A particle in a wavy disc with the harmonics 1 and 3

A hard wall follows (ρ cos t, ρ sin t), with ρ = 1 + 0.2 cos t − 0.15 cos 3t. Bound the lowest eigenvalue λ of the continuum −∇² inside.

Bounds, including those on the sums u and v, are rounded outwards (lower ones down, upper ones up). Percentages come from the printed bounds.

The area is 1.03125π, so Faber–Krahn gives λ ≥ 5.607. In polar coordinates, these two sums solve −∇²ψ = k²ψ exactly, for k = 2.4 and 2.51:

u = J₀(2.4r) + 0.45 J₁(2.4r) cos θ + 0.17 J₂(2.4r) cos 2θ − 1.2 J₃(2.4r) cos 3θ + 1.2 J₄(2.4r) cos 4θ − 2.3 J₅(2.4r) cos 5θ
v = J₀(2.51r) + 0.61 J₁(2.51r) cos θ + 0.07 J₂(2.51r) cos 2θ − 0.98 J₃(2.51r) cos 3θ + 0.82 J₄(2.51r) cos 4θ − 1.7 J₅(2.51r) cos 5θ

Along the part of the wall that symmetry doesn't repeat, with each term rounded to three decimals and left out if that gives zero:

t | r | u on the wall | v on the wall
0° | 1.050 | −0.058 + 0.221 + 0.076 − 0.264 + 0.091 − 0.046 = 0.020 | −0.113 + 0.281 + 0.032 − 0.237 + 0.072 − 0.042 = −0.007
15° | 1.087 | −0.101 + 0.204 + 0.068 − 0.201 + 0.051 − 0.014 = 0.007 | −0.155 + 0.255 + 0.029 − 0.180 + 0.040 − 0.013 = −0.024
30° | 1.173 | −0.191 + 0.158 + 0.041 − 0.065 + 0.065 = 0.008 | −0.241 + 0.190 + 0.017 − 0.051 + 0.059 = −0.026
45° | 1.247 | −0.258 + 0.109 + 0.261 − 0.157 + 0.069 = 0.024 | −0.301 + 0.125 + 0.230 − 0.123 + 0.062 = −0.007
60° | 1.250 | −0.260 + 0.076 − 0.041 + 0.371 − 0.079 − 0.049 = 0.018 | −0.303 + 0.087 − 0.017 + 0.326 − 0.062 − 0.044 = −0.013
75° | 1.158 | −0.176 + 0.049 − 0.070 + 0.228 + 0.062 − 0.069 = 0.024 | −0.227 + 0.059 − 0.029 + 0.202 + 0.049 − 0.062 = −0.008
90° | 1.000 | 0.003 − 0.073 + 0.077 = 0.007 | −0.053 − 0.031 + 0.061 = −0.023
105° | 0.842 | 0.212 − 0.067 − 0.053 − 0.112 + 0.021 + 0.016 = 0.017 | 0.159 − 0.089 − 0.023 − 0.102 + 0.017 + 0.015 = −0.023
120° | 0.750 | 0.340 − 0.131 − 0.026 − 0.119 − 0.014 + 0.005 = 0.055 | 0.292 − 0.177 − 0.011 − 0.109 − 0.011 + 0.005 = −0.011
135° | 0.753 | 0.336 − 0.185 − 0.085 − 0.028 − 0.007 = 0.031 | 0.288 − 0.251 − 0.077 − 0.023 − 0.006 = −0.069
150° | 0.827 | 0.233 − 0.225 + 0.030 − 0.020 − 0.014 = 0.004 | 0.181 − 0.302 + 0.013 − 0.016 − 0.012 = −0.136
165° | 0.913 | 0.115 − 0.242 + 0.058 + 0.136 + 0.028 + 0.006 = 0.101 | 0.060 − 0.319 + 0.025 + 0.124 + 0.022 + 0.006 = −0.082
180° | 0.950 | 0.066 − 0.245 + 0.070 + 0.212 + 0.065 + 0.030 = 0.198 | 0.011 − 0.319 + 0.030 + 0.191 + 0.052 + 0.027 = −0.008

A fine grid with a bound on the second derivative proves u ≥ 0.0015 and v ≤ −0.0067 on the whole wall. As v(0) = 1, a nodal domain of v lies inside, so λ ≤ 2.51² = 6.3001. If u were negative somewhere inside, that nodal domain would have the level 2.4², and so by Faber–Krahn an area of at least 1.004π. For r ≤ 0.2, |Jₘ(x)| ≤ (x/2)ᵐ/m! gives u ≥ J₀(0.48) − 0.116 > 0. The remaining area 0.99125π is too small. So u is positive, and by Barta λ ≥ 2.4² = 5.76. Linear programs for the coefficients, which must leave a margin for the gaps in the grid, give:

highest order | lower | upper | gap/upper | time
0 | 3.6 | 10.6 | 66% | 0.2 s
1 | 4.32 | 7.71 | 44% | 0.4 s
2 | 4.34 | 7.63 | 43% | 0.4 s
4 | 5.63 | 6.42 | 12% | 0.5 s
7 | 5.83 | 6.19 | 5.8% | 0.7 s
11 | 5.95 | 6.06 | 1.8% | 1.0 s
17 | 5.984 | 6.025 | 0.68% | 1.4 s

The best lower bound, 5.984, beats Faber–Krahn by 6.7%.